An exciton in a polarizable monolayer in a magnetic field

The Rytova–Keldysh attraction with screening length r₀ = 2 is v = ∫₀^∞ e^(−t) dt/√(r² + 4t²). In excitonic units the relative motion in the continuum plane has H = −½∇² + V, with V = −v + 0.005r² for equal masses and zero pseudomomentum in a field B = 0.2. Enclose E, the second level with angular momentum m = 1.

Bounds are rounded outwards (lower ones down, upper ones up), and coefficients so as to lower each tangent and raise the parabola. Gaps and percentages come from the printed numbers.

On radial functions, with measure r dr, H = −½(d²/dr² + (1/r)d/dr) + 0.5/r² + V. Near 0, v ≈ 0.5 ln(2.246/r) + 0.25r, and far out v ≈ 1/r − 4/r³. Since V ≥ −1/r, the Coulomb level with one node, n = 5/2, gives E ≥ −1²/(2·2.5²) = −2/25. V is convex in 1/r, so it lies above its tangent at r = 4.3, 0.2455 − 1.55/r. Hence E ≥ 0.2455 − 1.55²/(2·2.5²) ≥ 0.0533. V is concave in r², so it lies below the parabola −0.2309 + 0.007113r² that touches at r = 5.8. Its frequency is ω = √0.014226, so E ≤ −0.2309 + 4ω ≤ 0.2462.

Some values, each from the unrounded v:
r | r·v | V | tangent | parabola
0.2 | 0.251 | −1.25 | −7.50 | −0.231
0.5 | 0.428 | −0.855 | −2.85 | −0.229
1 | 0.592 | −0.587 | −1.30 | −0.224
3 | 0.835 | −0.233 | −0.271 | −0.167
4 | 0.881 | −0.140 | −0.142 | −0.117
5 | 0.911 | −0.0571 | −0.0645 | −0.0531
8 | 0.955 | 0.201 | 0.0518 | 0.224
10 | 0.968 | 0.403 | 0.0905 | 0.480
30 | 0.996 | 4.47 | 0.194 | 6.17

Temple's E ≥ ⟨H⟩ − variance/(ρ − ⟨H⟩) needs a floor ρ under all but two levels of m = 1. The tangent at r = 5.2, with n = 7/2, gives 0.3835 − 2.207²/(2·3.5²) ≥ 0.1846, which is below E. Counting nodes in a staircase below V gives ρ = 0.405.

Lehmann's and Ritz's bounds from r (1 + αr)exp(−αr), with a geometric sequence of α chosen afresh in each row. The moments (uncertified) are Ritz's, and the variance is that of the mixture with the highest Temple bound. Gaps are relative to the last ⟨v⟩.
functions | first α | ratio | ⟨r⟩ | ⟨v⟩ | variance | lower | upper | gap/⟨v⟩ | seconds, given the α
2 | 0.63 | 1.3 | 5.94 | 0.210 | 0.013 | 0.145 | 0.218 | 0.33 | 0.02
3 | 0.75 | 1.3 | 5.41 | 0.220 | 0.0051 | 0.173 | 0.198 | 0.11 | 0.02
4 | 0.9 | 1.2 | 5.28 | 0.220 | 0.0017 | 0.1841 | 0.1912 | 0.032 | 0.02
6 | 0.7 | 1.2 | 5.24 | 0.220 | 4.4e-4 | 0.1878 | 0.1892 | 0.0064 | 0.02
9 | 0.5 | 1.2 | 5.21 | 0.221 | 3.8e-5 | 0.18860 | 0.18873 | 5.9e-4 | 0.03
13 | 0.7 | 1.2 | 5.22 | 0.220 | 6.8e-6 | 0.188698 | 0.188717 | 8.6e-5 | 0.05
18 | 0.3 | 1.2 | 5.22 | 0.220 | 3.3e-7 | 0.1887136 | 0.1887149 | 5.9e-6 | 0.06

So 0.1887136 ≤ E ≤ 0.1887149. Half of the variance comes from r < 10 with two functions, and from r < 15 with 18. Relative to ⟨v⟩, the earlier lower bounds fall short of the best upper one by 122% (Coulomb) and 62% (tangent).

Varying B:
B | tangent | parabola | lower | upper
0.07 | −0.0465 | 0.0416 | −0.00372 | −0.00371
0.14 | 0.0031 | 0.1479 | 0.09465 | 0.09467
0.2 | 0.0533 | 0.2462 | 0.18871 | 0.18872
0.28 | 0.1271 | 0.3831 | 0.32115 | 0.32118
0.56 | 0.4103 | 0.8852 | 0.81438 | 0.81445